24 free fermions in a nonomino

A B · ·
C D E ·
F G H I

A to I are unit squares. Spinless fermions fill the lowest 24 levels λₙ of the continuum −∇² in their union, which has hard walls. Bound each level and the total energy. Which level is sin πx sin πy?

Bounds are rounded outwards (lower ones down, upper ones up). Gaps and percentages come from the printed bounds.

With area 9, the Li–Yau bound on the sum is 2π×24²/9 ≥ 402.1. Cutting the region into rectangles, and freeing each side that isn't entirely wall, lowers every level. A rectangle's levels are π² times the sum of (half-waves/length)² along x and y:

piece | size | hard on | levels/π²
ABCDFG | 2×3 | left, bottom, top | (1/4)² + (1/3)² = 25/144; (1/4)² + (2/3)² = 73/144; (3/4)² + (1/3)² = 97/144; (3/4)² + (2/3)² = 145/144; (1/4)² + 1 = 17/16; (3/4)² + 1 = 25/16; (5/4)² + (1/3)² = 241/144; (1/4)² + (4/3)² = 265/144; (5/4)² + (2/3)² = 289/144; (3/4)² + (4/3)² = 337/144; (5/4)² + 1 = 41/16; (1/4)² + (5/3)² = 409/144; (7/4)² + (1/3)² = 457/144; (3/4)² + (5/3)² = 481/144; (5/4)² + (4/3)² = 481/144; (7/4)² + (2/3)² = 505/144; too high: (1/4)² + 2² = 65/16
EH | 1×2 | bottom, top | 0 + (1/2)² = 1/4; 0 + 1 = 1; 1 + (1/2)² = 5/4; 1 + 1 = 2; 0 + (3/2)² = 9/4; 1 + (3/2)² = 13/4; too high: 0 + 2² = 4
I | 1×1 | right, bottom, top | (1/2)² + 1 = 5/4; (3/2)² + 1 = 13/4; too high: (1/2)² + 2² = 17/4

Hard partitions raise every level:

piece | size | levels/π²
ABCDFG | 2×3 | (1/2)² + (1/3)² = 13/36; (1/2)² + (2/3)² = 25/36; 1 + (1/3)² = 10/9; (1/2)² + 1 = 5/4; 1 + (2/3)² = 13/9; 1 + 1 = 2; (1/2)² + (4/3)² = 73/36; (3/2)² + (1/3)² = 85/36; (3/2)² + (2/3)² = 97/36; 1 + (4/3)² = 25/9; (1/2)² + (5/3)² = 109/36; (3/2)² + 1 = 13/4; 1 + (5/3)² = 34/9; (3/2)² + (4/3)² = 145/36; 2² + (1/3)² = 37/9; (1/2)² + 2² = 17/4; 2² + (2/3)² = 40/9; 1 + 2² = 5; 2² + 1 = 5; too high: (3/2)² + (5/3)² = 181/36
E | 1×1 | 1 + 1 = 2; 1 + 2² = 5; 2² + 1 = 5; too high: 2² + 2² = 8
HI | 2×1 | (1/2)² + 1 = 5/4; 1 + 1 = 2; (3/2)² + 1 = 13/4; (1/2)² + 2² = 17/4; 1 + 2² = 5; 2² + 1 = 5; too high: (3/2)² + 2² = 25/4

Crouzeix–Raviart levels μₙ on triangles of diameter at most h give 1/λₙ ≤ 1/μₙ + (0.1893h)² (Liu). This proves λ₂₇ ≥ 46.1, which lets the Lehmann–Goerisch method turn 26 piecewise polynomial Ritz functions into lower bounds. Level by level, there are four lower bounds and two upper ones:

n | ≥ cut | ≥ enclosing 4×3 box | ≥ Liu | ≥ Lehmann | ≤ Ritz | ≤ partitioned
1 | 1.71 | 1.71 | 2.69 | 2.7031 | 2.7032 | 3.57
2 | 2.46 | 3.56 | 5.40 | 5.4281 | 5.4282 | 6.86
3 | 5.00 | 5.00 | 7.02 | 7.0568 | 7.0569 | 10.97
4 | 6.64 | 6.64 | 9.75 | 9.8313 | 9.8315 | 12.34
5 | 9.86 | 6.85 | 11.42 | 11.4873 | 11.4874 | 12.34
6 | 9.93 | 9.93 | 12.85 | 12.9377 | 12.9378 | 14.26
7 | 10.48 | 10.48 | 13.30 | 13.3801 | 13.3802 | 19.74
8 | 12.33 | 10.96 | 15.94 | 16.0362 | 16.0363 | 19.74
9 | 12.33 | 12.33 | 19.29 | 19.4856 | 19.4858 | 19.74
10 | 15.42 | 14.25 | 19.46 | 19.6373 | 19.6375 | 20.02
11 | 16.51 | 15.42 | 19.60 | 19.7392 | 19.7393 | 23.31
12 | 18.16 | 16.51 | 23.04 | 23.3041 | 23.3043 | 26.60
13 | 19.73 | 18.16 | 24.42 | 24.6716 | 24.6719 | 27.42
14 | 19.80 | 19.73 | 27.18 | 27.4845 | 27.4848 | 29.89
15 | 22.20 | 19.80 | 27.91 | 28.2899 | 28.2902 | 32.08
16 | 23.09 | 20.01 | 28.67 | 28.9904 | 28.9909 | 32.08
17 | 25.29 | 23.09 | 29.48 | 29.8855 | 29.8858 | 37.29
18 | 28.03 | 23.30 | 32.54 | 32.9577 | 32.9587 | 39.76
19 | 31.32 | 25.29 | 35.07 | 35.5924 | 35.5943 | 40.58
20 | 32.07 | 26.59 | 36.49 | 37.1137 | 37.1166 | 41.95
21 | 32.07 | 27.41 | 37.52 | 38.1051 | 38.1084 | 41.95
22 | 32.96 | 28.03 | 39.92 | 40.6409 | 40.6473 | 43.87
23 | 32.96 | 29.88 | 40.45 | 41.2297 | 41.2355 | 49.35
24 | 34.61 | 31.32 | 42.03 | 42.8682 | 42.8764 | 49.35

Below, bracketing sums the cut and partitioned columns, and the finer Liu row and the last row sum theirs. The other rows are separate runs. Rows with a polynomial degree use Lehmann–Goerisch and Ritz, on meshes that are plain or graded towards the re-entrant corners. Liu's totals are compared with the last upper bound.

method | size | total ≥ | total ≤ | gap/upper | time
bracketing | 3 and 3 pieces | 454 | 656 | 31% | –
Liu, h = 0.35 | 404 edges | 473.4 | – | 17% | 70 ms
Liu, h = 0.088 | 6800 edges | 561.4 | – | 1.3% | 1.2 s
degree 2 | 117 functions | no bound, as Ritz value 26 is 49.60 | 605.2 | – | 8 ms
degree 3 | 283 functions | 536 | 573 | 6.5% | 40 ms
degree 3, graded | 487 functions | 543 | 572 | 5.1% | 60 ms
degree 5, graded | 1991 functions | 568.856 | 568.890 | 0.0060% | 0.2 s

The function sin πx sin πy vanishes on every grid line, so 2π² = 19.739… is an exact level. Only the enclosure of λ₁₁ contains it, so it is that level, and simple. It has 9 nodal domains, where Courant's theorem allows 11.